Replacing an exponential by a rational function for a Gaussian well in four dimensions

(a) A particle in four dimensions has H = −∇² + V with V = r²/4 − 40e^(−r²) (ħ²/2m = 1). E₀ is its lowest energy. Enclose E₀ using only rational arithmetic for the lower bound.
(b) As in (a), with V = r² − 40e^(−r²).
(c) As in (a), with V = 4r² − 40e^(−r²).

Bounds are rounded outwards (lower ones down, upper ones up). Gaps and percentages come from the rounded numbers as printed.

(a) The ground state has no node, so work among radial states. Here ∇²ψ = ψ″ + 3ψ′/r, with weight r³.

For real W(r), integrating ‖ψ′ + Wψ‖² by parts gives H = A†A + U, with A = d/dr + W and U = V + div W − W², where div W = W′ + 3W/r (it is enough to treat ψ that vanish near r = 0). As A†A ≥ 0, E₀ ≥ inf U, and a number lies under U if the difference can be written with no negative term. Cutting the series of e^(r²) makes the well deeper, so V may be replaced by a rational function under it.

With V ≥ r²/4 − 40/(1 + r²) and W = 10r/(r² + 2),
  div W − W² = −80(r + 1)(r − 1)/(r² + 2)²
  (r² + 1)(r² + 2)²(U + 121/6) = r⁸/4 + 257r⁶/12 − 103r⁴/6 + 7r²/3 + 2/3 = (r² − 1/2)²(r⁴/4 + 20r² + 8/3) + 5r⁶/3 + 5r⁴/48 ≥ 0
so E₀ ≥ −121/6 > −20.17.

With V ≥ r²/4 − 40/(1 + r² + r⁴/2) and W = 23r/(2(r² + 2)),
  div W − W² = −23(19r² − 16)/(4(r² + 2)²)
  (r² + 2)²(r⁴ + 2r² + 2)(U + 149/8) = r¹⁰/4 + 161r⁸/8 + 6r⁶ + 233r⁴/4 − 109r²/2 + 13 = (11881/208)(r² − 52/109)² + r¹⁰/4 + 161r⁸/8 + 6r⁶ + 235r⁴/208 ≥ 0
so E₀ ≥ −149/8 > −18.63.

With V ≥ r²/4 − 40/(1 + r² + r⁴/2 + r⁶/6) and W = 12r/(r² + 2),
  div W − W² = −24(5r² − 4)/(r² + 2)²
  (r² + 2)²(r⁶ + 3r⁴ + 6r² + 6)(U + 295/16) = r¹²/4 + 323r¹⁰/16 + 233r⁸/16 + 1217r⁶/8 + 915r⁴/8 − 213r² + 117/2 = r²(r² − 1/2)²(r⁶/4 + 327r⁴/16 + 559r²/16 + 11645/64) + (9203/32)(r² − 9/20)² + 443r²/1280 + 3357/12800 ≥ 0
so E₀ ≥ −295/16 > −18.44.

Upper bound. With the true V, ψ = e^(−ar²/2) has ⟨H⟩ = 2a + 1/(2a) − 40(a/(a + 1))², least near a = 4.78. For a = 5, E₀ ≤ 10 + 1/10 − 40(5/6)² = −1591/90 < −17.67.

So −18.44 ≤ E₀ ≤ −17.67, a gap of 8.1% of the kinetic energy (9.46). Numerically (uncertified) E₀ ≈ −17.761. On the same scale the lower bounds −20.17, −18.63 and −18.44 miss it by 25%, 9.2% and 7.2%, and the upper by 0.96%.

(b) With V ≥ r² − 40/(1 + r²) and W = 10r/(r² + 2),
  div W − W² = −80(r + 1)(r − 1)/(r² + 2)²
  (r² + 1)(r² + 2)²(U + 20) = r⁸ + 25r⁶ − 12r⁴ + 4r² = 9r²(r² − 2/3)² + r⁸ + 16r⁶ ≥ 0
so E₀ ≥ −20.

With V ≥ r² − 40/(1 + r² + r⁴/2) and W = 23r/(2(r² + 2)),
  div W − W² = −23(19r² − 16)/(4(r² + 2)²)
  (r² + 2)²(r⁴ + 2r² + 2)(U + 55/3) = r¹⁰ + 73r⁸/3 + 59r⁶/4 + 397r⁴/6 − 319r²/6 + 32/3 = (r² − 2/5)²(r⁶ + 25r⁴/12 + 25r²/24 + 200/3) + 461r⁸/20 + 3043r⁶/200 ≥ 0
so E₀ ≥ −55/3 > −18.334.

With V ≥ r² − 40/(1 + r² + r⁴/2 + r⁶/6) and W = 35r/(3(r² + 2)),
  div W − W² = −35(29r² − 24)/(9(r² + 2)²)
  (r² + 2)²(r⁶ + 3r⁴ + 6r² + 6)(U + 145/8) = r¹² + 201r¹⁰/8 + 2599r⁸/72 + 783r⁶/4 + 2071r⁴/12 − 548r²/3 + 35 = (r² − 1/3)²(r⁸ + 619r⁶/24 + 3829r⁴/72 + 49321r²/216 + 315) + 2527r⁴/648 + 3815r²/1944 ≥ 0
so E₀ ≥ −145/8 = −18.125.

Upper bound. With the true V, ψ = e^(−ar²/2) has ⟨H⟩ = 2a + 2/a − 40(a/(a + 1))², least near a = 4.89. For a = 5, E₀ ≤ 10 + 2/5 − 40(5/6)² = −782/45 < −17.377.

So −18.125 ≤ E₀ ≤ −17.377, a gap of 7.7% of the kinetic energy (9.68). Numerically (uncertified) E₀ ≈ −17.4441. On the same scale the lower bounds −20.000, −18.334 and −18.125 miss it by 26%, 9.2% and 7.0%, and the upper by 0.69%.

(c) With V ≥ 4r² − 40/(1 + r²) and W = 11r/(r² + 2),
  div W − W² = −11(9r² − 8)/(r² + 2)²
  (r² + 1)(r² + 2)²(U + 149/8) = 4r⁸ + 309r⁶/8 − 111r⁴/8 − 6r² + 5/2 = (r² − 2/5)²(4r⁴ + 325r²/8 + 125/8) + 6r⁶/5 + 59r⁴/25 ≥ 0
so E₀ ≥ −149/8 = −18.625.

With V ≥ 4r² − 40/(1 + r² + r⁴/2) and W = 23r/(r² + 4),
  div W − W² = −23(21r² − 16)/(r² + 4)²
  (r² + 4)²(r⁴ + 2r² + 2)(U + 17) = 4r¹⁰ + 57r⁸ − 177r⁶ + 92r⁴ + 74r² = r⁴(r² − 3/2)²(4r² + 69) + 21r²(r² − 5/3)² + 27r⁴/4 + 47r²/3 ≥ 0
so E₀ ≥ −17.

Upper bound. With the true V, ψ = e^(−ar²/2) has ⟨H⟩ = 2a + 8/a − 40(a/(a + 1))², least near a = 5.27. For a = 5, E₀ ≤ 10 + 8/5 − 40(5/6)² = −728/45 < −16.177.

So −17.000 ≤ E₀ ≤ −16.177, a gap of 7.8% of the kinetic energy (10.5). Numerically (uncertified) E₀ ≈ −16.2454. On the same scale the lower bounds −18.625 and −17.000 miss it by 23% and 7.2%, and the upper by 0.65%.